Zero-energy scattering off a soft barrier

In three dimensions H = −∇² + V (ħ²/2m = 1), with V = 2r − 2r² for r < 1 and V = 0 beyond. The regular zero-energy solution with ℓ = 0 has the radial part 1 − a/r outside. Enclose a.

Bounds are rounded outwards (lower ones down, upper ones up). Gaps and percentages come from the rounded numbers as printed.

Write that part as f. Then f + Kf = 1, where K takes each rⁿ in Vf to (n + 3 − rⁿ⁺²)/((n + 2)(n + 3)). K is positive for the product (f, g) = ∫Vfg r²dr, and a = (1, (1 + K)⁻¹1). The Born terms are mₖ = (1, Kᵏ1).

m₀ = (1, 1) = 1/2 − 2/5 = 1/10. As K ≥ 0, a ≤ 1/10 = 0.1.

K1 = 1/6 − r³/6 + r⁴/10, so m₁ = (1, K1) = 1/12 − 1/15 − 1/21 + 1/15 − 1/45 = 17/1260. Schwinger's a ≥ 2(1, g) − (g, (1 + K)g) with constant g gives a ≥ m₀²/(m₀ + m₁) = (1/10)²/(143/1260) = 63/715 > 0.0881118.

m₂ = (K1, K1) = 1/72 − 1/90 − 1/63 + 1/45 − 1/135 + 1/180 − 1/90 + 13/1800 − 1/650 = 227/122850. The same step on m₀ − a = (1, K(1 + K)⁻¹1) gives a ≤ m₀ − m₁²/(m₁ + m₂) = 1/10 − (17/1260)²/(3769/245700) < 0.0881332.

So 0.0881118 ≤ a ≤ 0.0881332, a gap of 0.024% of a itself. Numerically (uncertified) a ≈ 0.08813289. On the same scale the lower bound misses it by 0.024%, and the upper bounds 0.1000000 and 0.0881332 by 13% and 0.00035%. The partial sums of the Born series Σ(−1)ᵏmₖ are 0.100, 0.0865 and 0.0884.